The hyperfine ground state of a quantum dot with 196 nuclei

A spin 1/2, S₁, has H = Σ A S₁·I (model values, MHz) with 12 × ¹¹⁵In (I = 9/2, A = 40), 12 × ⁷¹Ga (I = 3/2, A = 30), 24 × ⁷⁵As (I = 3/2, A = 15), 24 × ⁷¹Ga (I = 3/2, A = 12), 24 × ²⁷Al (I = 5/2, A = 10), 50 × ¹¹⁵In (I = 9/2, A = 8) and 50 × ²⁷Al (I = 5/2, A = 3). Bound the lowest energy E₀.

Bounds are rounded outwards (lower ones down, upper ones up), term by term in the sums for δ and for the coupled state. Errors come from the printed bounds.

E₀ is at least the sum of the minima of H's parts, and for spins a ≤ b a dot product lies between −a(b+1) and ab. Nucleus by nucleus, E₀ ≥ −12×40×(1/2)×(9/2 + 1) − 12×30×(1/2)×(3/2 + 1) − 24×15×(1/2)×(3/2 + 1) − 24×12×(1/2)×(3/2 + 1) − 24×10×(1/2)×(5/2 + 1) − 50×8×(1/2)×(9/2 + 1) − 50×3×(1/2)×(5/2 + 1) = −4362.5.

Call the groups' total spins S₂ to S₈. A star of bonds has no sign problem, so by Perron–Frobenius the ground state has each at its largest size, K = 12×9/2 = 54 for S₂, 12×3/2 = 18 for S₃, 24×3/2 = 36 for S₄, 24×3/2 = 36 for S₅, 24×5/2 = 60 for S₆, 50×9/2 = 225 for S₇ and 50×5/2 = 125 for S₈. Lieb–Mattis gives its total spin, S = |54 + 18 + 36 + 36 + 60 + 225 + 125 − 1/2| = 1107/2. The collinear state gives E₀ ≤ −(1/2)×(40×54 + 30×18 + 15×36 + 12×36 + 10×60 + 8×225 + 3×125) = −3223.5, and group by group E₀ ≥ −40×(1/2)×(54 + 1) − 30×(1/2)×(18 + 1) − 15×(1/2)×(36 + 1) − 12×(1/2)×(36 + 1) − 10×(1/2)×(60 + 1) − 8×(1/2)×(225 + 1) − 3×(1/2)×(125 + 1) = −3282.5.

Slice the couplings into nested layers, each with one coupling to a sum of spins S(…):
  10 S₁·S₂ ≥ −10×(1/2)×(54 + 1) = −275
  15 S₁·S(2,3) ≥ −15×(1/2)×(72 + 1) = −547.5
  3 S₁·S(2,3,4) ≥ −3×(1/2)×(108 + 1) = −163.5
  2 S₁·S(2,3,4,5) ≥ −2×(1/2)×(144 + 1) = −145
  2 S₁·S(2…6) ≥ −2×(1/2)×(204 + 1) = −205
  5 S₁·S(2…7) ≥ −5×(1/2)×(429 + 1) = −1075
  3 S₁·S(2…8) ≥ −3×(1/2)×(554 + 1) = −832.5
So E₀ ≥ −3243.5.

For spin 1/2 and A > 0 the ground state has every group up and the central spin down, mixed with single flip-flops. Its energy is −ΣAK/2 − δ, where the secular equation reads δ = Σ A²K/(2ΣAK + 2δ − A). Here 2ΣAK = 12894 and A²K = 40²×54 = 86400, 30²×18 = 16200, 15²×36 = 8100, 12²×36 = 5184, 10²×60 = 6000, 8²×225 = 14400, 3²×125 = 1125. The right side falls with δ, so upper and lower bounds alternate, starting from half the largest A:
  δ ≤ 20 gives δ ≥ 86400/12894 + 16200/12904 + 8100/12919 + 5184/12922 + 6000/12924 + 14400/12926 + 1125/12931 ≥ 6.7 + 1.25 + 0.62 + 0.4 + 0.46 + 1.11 + 0.08 = 10.62
  δ ≥ 10.62 gives δ ≤ 86400/12875.24 + 16200/12885.24 + 8100/12900.24 + 5184/12903.24 + 6000/12905.24 + 14400/12907.24 + 1125/12912.24 ≤ 6.72 + 1.26 + 0.63 + 0.41 + 0.47 + 1.12 + 0.09 = 10.7
So E₀ ≥ −(12894/4 + 10.7) = −3234.2, and E₀ ≤ −3234.12.

From above, couple spins of sizes a and b to c (a ⊗ b → c), step by step. In a coupled state Sᵢ acts as gᵢS(X) (projection theorem), with g = 1 at first. Joining X to Y adds the energy G times the product S(X)·S(Y), where G = Σ A gᵢgⱼ over the bonds between them:
  Align S(2…7) to 429: g = 6/143 for spin 18, 12/143 for spin 36, 18/143 for spin 54, 20/143 for spin 60 and 75/143 for spin 225.
  S₁ with S(2…7), 1/2 ⊗ 429 → 857/2: product (184040.75 − 0.75 − 184470)/2 = −215, G = 40×(18/143) + 30×(6/143) + 15×(12/143) + 12×(12/143) + 10×(20/143) + 8×(75/143) = 184/13, energy −39560/13; g scales by (0.75 − 215)/184040.75 = −1/859 and 860/859.
  S(1…7) with S₈, 857/2 ⊗ 125 → 1107/2: product (306915.75 − 184040.75 − 15750)/2 = 53562.5, G = 3×(−1/859) = −3/859, energy < −187.06.
So E₀ ≤ −39560/13 − 187.06 < −3230.1, with S = 1107/2.

Diagonalizing 8 states certifies −3234.166 ≤ E₀ ≤ −3234.165 MHz. Measured from the upper end, and relative to the 10.665 that it gains below the collinear state, the errors are 10580% for nuclei, 453% for groups, 88% for layers, 0.33% for δ's lower bound on E₀ and 38% for the coupled state. At total Sᶻ = 1107/2, ⟨Sᶻ⟩ ≈ −0.498 for S₁, 53.999 for S₂, 18.000 for S₃, 36.000 for S₄, 36.000 for S₅, 60.000 for S₆, 225.000 for S₇ and 125.000 for S₈, which add up to it apart from rounding.